Quantum free energy of a uniaxial quartic trap at T = 1

With ħ and Boltzmann's constant 1, H = (p_x² + p_y² + p_z²)/2 + V on the whole of space, and V = (9/2)x² + (9/2)y² − 2z² + (1/4)(x² + y² + z²)². Bound F = −T ln Z, where Z = tr e^(−H/T).

Bounds are rounded outwards (lower ones down, upper ones up), and the gaps between them come from the printed numbers, unless stated otherwise.

Expanded, V = (1/4)x⁴ + (1/2)x²y² + (1/2)x²z² + (1/4)y⁴ + (1/2)y²z² + (1/4)z⁴ + (9/2)x² + (9/2)y² − 2z².

Take a Gaussian state centred at (0, 0, −17/10) with covariances [3/20, 0, 0; 0, 3/20, 0; 0, 0, 1/4] in position and [9/5, 0, 0; 0, 9/5, 0; 0, 0, 7/5] in momentum. By Wick, ⟨x⁴⟩ ≈ 0.0675, ⟨x²y²⟩ ≈ 0.0225, ⟨x²z²⟩ ≈ 0.4710, ⟨y⁴⟩ ≈ 0.0675, ⟨y²z²⟩ ≈ 0.4710, ⟨z⁴⟩ ≈ 12.8746, ⟨x²⟩ ≈ 0.1500, ⟨y²⟩ ≈ 0.1500 and ⟨z²⟩ ≈ 3.1400, so ⟨H⟩ ≈ 2.50000 + 0.01688 + 0.01125 + 0.23550 + 0.01688 + 0.23550 + 3.21865 + 0.67500 + 0.67500 − 6.28000 ≈ 1.3047. The covariances' product has eigenvalues (n + ½)² = 27/100, 27/100, 7/20, and those Bose occupations give the entropy S = Σ[(n + 1)ln(n + 1) − n ln n] ≈ 0.5085. Any state has ⟨H⟩ − TS ≥ F (Gibbs–Bogoliubov), so F ≤ 0.7962.

Oscillator states |n,m,l⟩ of frequencies 7/2, 7/2 and 3/4 have ⟨H⟩ ≈ 0.0306122n² + 0.0408163nm + 0.190476nl + 0.0306122m² + 0.190476ml + 0.666667l² + 3.18197n + 3.18197m − 1.43452l + 2.35927, whose lowest values are 1.591, 2.157, 2.359, 4.056, 4.994, 4.994, 5.572. By Peierls's inequality their Boltzmann factors sum to at most Z, so all those with n, m, l ≤ 9 together give F ≤ 0.7732.

From below, V = (53/8)x² + (53/8)y² + (1/8)z² − 289/64 + P with P = (1/4)(x² + y² + z² − 17/4)² ≥ 0. Dropping P lowers every level, and leaves a harmonic well with floor −289/64 and ω² = 1/4, 53/4, 53/4. The floor plus Σ T ln(2 sinh(ω/2T)), about −4.5156 − 0.6828 + 1.7934 + 1.7934, gives F ≥ −1.6116.

Another split, picked for its gap in a larger basis, is V = (29/4)x² + (29/4)y² + (3/4)z² − 121/16 + P with P = (1/4)(x² + y² + z² − 11/2)². Now keep P, and let Π project on the harmonic well's states of few quanta. The levels of ΠHΠ bound F from above. Replacing P by the smaller PΠ(ΠPΠ)⁻¹ΠP (Bazley–Fox) bounds it from below, and changes only finitely many harmonic levels, so the rest sum exactly. Gaps are relative to the estimated mean energy above V's minimum, Δ ≈ 5.40.
quanta | states | F ≥ | F ≤ | gap/Δ | time
1 | 4 | −1.417 | 1.836 | 60% | <0.01 s
2 | 10 | −0.654 | 1.007 | 31% | <0.01 s
3 | 20 | −0.232 | 0.442 | 12% | 0.01 s
4 | 35 | −0.076 | 0.173 | 4.6% | 0.02 s
6 | 84 | −0.012 | 0.100 | 2.1% | 0.06 s
8 | 165 | 0.019 | 0.043 | 0.44% | 0.2 s
11 | 364 | 0.0264 | 0.0307 | 0.080% | 1 s
14 | 680 | 0.02752 | 0.02828 | 0.014% | 3 s
With 364 states the first levels lie in [0.896, 0.898], [0.915, 0.917], [2.83, 2.85], [3.301, 3.308], [4.4477, 4.4488], [4.4477, 4.4488], [4.483, 4.489]. With the first split, 84 states would leave an unrounded gap of 12% of Δ.

These are the bounds on F over a range of temperatures, with each simple method's parameters chosen anew.
T | harmonic: F ≥ | 680 states | Gaussian: F ≤ | Peierls: F ≤
2 | −4.152 | [−2.039, −2.030] | −0.929 | −1.388
1 | −1.612 | [0.027, 0.029] | 0.797 | 0.774
1/2 | −0.795 | [0.551, 0.552] | 0.935 | 0.932
1/4 | −0.502 | [0.732, 0.733] | 0.938 | 0.937